The spin of four strongly repelling electrons on a Möbius ladder with 6 rungs

The 12 sites have one orbital each, and the 18 bonds are 1–2–…–12, 1–7, 1–12, 2–8, 3–9, 4–10, 5–11 and 6–12. The Hamiltonian is H = −t Σ hᵢⱼ + U Σ nᵢ↑nᵢ↓, where hᵢⱼ = Σσ (c†ᵢσ cⱼσ + h.c.) hops along a bond. Here t = −1, so energies are in units of |t|.

This finite Hubbard model holds four electrons, and E(S) is its lowest energy with total spin S. Which spin does the ground state have at large U, and from which U on can that be proved?

Each U that suffices for the proof is rounded up (after a tiny safety margin that can shift even round values), as are bounds marked ≤. Ratios come from the printed numbers.

The one-electron levels are −2.73205 (twice), −1 (three times), 0 (twice), 0.73205 (twice), 2 (twice) and 3. The fully polarized state fills the lowest four, for an energy of −7.4641 at any U. Let T be the hopping, P project on states with no doubly occupied site, and Q = 1 − P. At U = ∞ only PTP is left.

S | multiplets in P | in Q | lowest of T | lowest of PTP
0 | 990 | 726 | −10.9282 | −8.9991
1 | 1485 | 660 | −9.1962 | −8.0874
2 | 495 | 0 | −7.4641 | −7.4641

The singlet wins at U = ∞, and since that state feels no repulsion, its energy E* ≈ −8.9991 is an upper bound at every U. For another spin, let γ be the height of PTP above E*, and κ the depth of T below E*, so that Q(H − E*)Q ≥ U − κ. With B = QTP, the Schur complement shows that this spin lies above E* once U > κ + ‖B(PTP − E*)⁻¹B†‖, and more crudely once U > κ + ‖B‖²/γ. For S = 1 the crude value is about 0.1971 + 13.41/0.9117. Keeping all of QHQ gives the exact U at which the spin passes E*. Each value is rounded up and verified (7.4 s in all), and covers every larger U. S = 2 has no states in Q, and stays above E*.

S | κ | γ | ‖B‖² | U that suffices: crude | with the resolvent | with all of QHQ
1 | 0.1971 | 0.9117 | 13.41 | 15.0 | 5.83 | 0.92

So the ground state is a singlet for every U ≥ 0.92. The crude test asks for 16 times that, and the resolvent for 6.3 times. The singlet's own energy is lower at finite U, and an upper bound found at one U holds for all smaller U. Using it in place of E* extends the proof a step at a time.

from U | E(0) ≤ | first other spin to reach it | proved down to U
0.92 | −10.6563 | none | 0

Together these prove S = 0 for all U ≥ 0. Uncertified values of E(S) − E*, for the spins that depend on U, are:

U | S = 0 | S = 1
0.5 | −1.773 | −0.082
1 | −1.637 | 0.015
2 | −1.411 | 0.168
5 | −0.978 | 0.432
10 | −0.634 | 0.615

Other electron numbers N < 12 go the same way, where no spin has over 2600 multiplets.

N | E* | other S | κ | γ | ‖B‖² | U with the resolvent | with all of QHQ
2 | −5.4641 (S = 1) | 0 | 0.0000 | 0.3378 | 12.00 | 5.47 | 0.01
3 | −7.3648 (S = 1/2) | 3/2 | −0.9007 | 0.9007 | 0.00 | 0 | 0